Bounds on the pair-binding energy of a seven-site cluster with 10 bonds in the attractive Hubbard model

The seven sites have one orbital each, and the 10 bonds are 1–2–…–7, 1–4, 1–7, 2–4 and 2–5. The Hamiltonian is H = −t Σ hᵢⱼ + Σ εᵢnᵢ + U Σ nᵢ↑nᵢ↓, where hᵢⱼ = Σσ (c†ᵢσ cⱼσ + h.c.) hops along a bond. Here t = 1 and U = −8, so energies are in units of t. The site energy εᵢ is 1 on sites 2 and 4, and 0 elsewhere.

E(N) is the lowest energy of this finite lattice model with N electrons and any spin. We bound Δ = E(6) + E(4) − 2E(5).

Bounds are rounded outwards (lower ones down, upper ones up). Differences and percentages come from the printed numbers.

The one-electron levels are −2.674, −1.134, −0.618, 0.259, 1.618, 2 and 2.549, so five free electrons leave an open shell, with one in the orbital at −0.618. Site by site, the frontier orbital is (0.60, 0, 0, 0, −0.60, −0.37, 0.37) at −0.618.

energy | N = 4 | N = 5 | N = 6 | second difference
free electrons | −7.616 | −8.234 | −8.852 | 0.000
least interaction energy | −16 | −16 | −24 | −8
best determinant found (upper bounds) | −17.484 | −19.218 | −25.909 | −4.957
Lanczos vector (upper bounds) | −17.911 | −19.863 | −26.322 | −4.507

The Lanczos vectors have spins 0, 1/2 and 0. To prove Δ < 0, a lower bound on E(5) must exceed the mean of its neighbours' upper bounds, −22.1165. For each N we minimize ⟨H⟩ over moments for which ⟨A†B⟩ is a positive semidefinite matrix and ⟨A†(Σnᵢ − N)⟩ = 0, averaging over the four permutations of the sites that preserve H, and verify the dual solution in interval arithmetic. For N = 5 every multiplet has a member with total Sᶻ = ½, so that is fixed too. Rung 0 draws A and B from 1, cᵢσ, nᵢ, nᵢ↑nᵢ↓, cᵢ↑cᵢ↓ and the spins Sᵢ, and each later rung adds a family, all together with adjoints, spin-rotated images and i ↔ j.

rung | added | most moments | seconds | E(4) ≥ | E(5) ≥ | E(6) ≥ | Δ ≥ | Δ ≤
0 | – | 133 | 0.2 | −23.616 | −24.234 | −32.852 | −16.742 | 4.235
1 | nᵢ↓cᵢ↑ on the 7 sites | 187 | 0.2 | −18.445 | −21.066 | −26.962 | −5.681 | −2.101
2 | c†ⱼ↓cᵢ↑cᵢ↓ on the 10 bonds | 400 | 0.5 | −18.303 | −20.698 | −26.807 | −5.384 | −2.837
3 | nᵢcⱼ↑ on the 10 bonds | 695 | 1 | −18.008 | −20.250 | −26.442 | −4.724 | −3.733
4 | c†c and cc on all 21 pairs (the D, Q and G conditions) | 1126 | 3.4 | −17.977 | −20.187 | −26.410 | −4.661 | −3.859
5 | c†ₖ↓cᵢ↑cᵢ↓ on the 9 pairs i, k two bonds apart | 1435 | 4.5 | −17.956 | −20.111 | −26.385 | −4.615 | −4.011
6 | nᵢcₖ↑ on the 9 pairs i, k two bonds apart | 1669 | 8.2 | −17.939 | −20.059 | −26.360 | −4.573 | −4.115
7 | Sᶻᵢcⱼ↑ + S⁻ᵢcⱼ↓ on the 10 bonds | 2214 | 12 | −17.932 | −20.017 | −26.349 | −4.555 | −4.199

Rung 1 is the first to prove Δ < 0, so no chemical potential makes N = 5 the ground state. Moving one electron between two separate copies that hold 5 each lowers their total energy by 4.199 to 4.555. Rung 3 shows that the determinants' −4.957 is too low. The last brackets on the three energies are 0.021, 0.154 and 0.027 wide, which makes that on Δ 0.356 wide, or 7.9% of the trial states' |Δ|.

Rung 7 gives these bounds when it is told less about the sector. With only the mean number fixed, it admits an equal mixture of 4 and 6 electrons, so no list of operators could prove Δ < 0.

rung 7 with | E(4) ≥ | E(5) ≥ | E(6) ≥ | Δ ≥ | Δ ≤
no condition on Sᶻ | −17.932 | −22.169 | −26.349 | −4.555 | 0.105
only ⟨Σnᵢ⟩ = N | −17.934 | −22.178 | −26.352 | −4.560 | 0.123

These are some of the last rung's uncertified moments, with the symmetry-averaged trial states' in brackets.

moment | N = 4 | N = 5 | N = 6
⟨n₁⟩ | 1.069 (1.108) | 1.011 (1.165) | 1.305 (1.335)
⟨n₂⟩ | 0.191 (0.179) | 0.311 (0.273) | 0.174 (0.154)
⟨n₃⟩ | 0.348 (0.303) | 0.550 (0.269) | 1.640 (1.732)
⟨n₆⟩ | 0.565 (0.562) | 0.903 (0.928) | 0.701 (0.645)
Σ⟨nᵢ↑nᵢ↓⟩ | 1.752 (1.757) | 1.830 (1.832) | 2.722 (2.731)

Around other electron numbers, rung 7 gives:

N | E(N) ≥ | E(N) ≤ | Δ ≥ | trial Δ | Δ ≤
2 | −9.183 | −9.182 | – | – | –
3 | −11.367 | −11.366 | −4.383 | −4.361 | −4.359
4 | −17.932 | −17.911 | 4.438 | 4.593 | 4.635
5 | −20.017 | −19.863 | −4.555 | −4.507 | −4.199
6 | −26.349 | −26.322 | 4.480 | 4.744 | 4.798
7 | −28.147 | −28.037 | −4.624 | −4.587 | −4.367
8 | −34.349 | −34.339 | 4.992 | 5.111 | 5.131
9 | −35.539 | −35.530 | – | – | –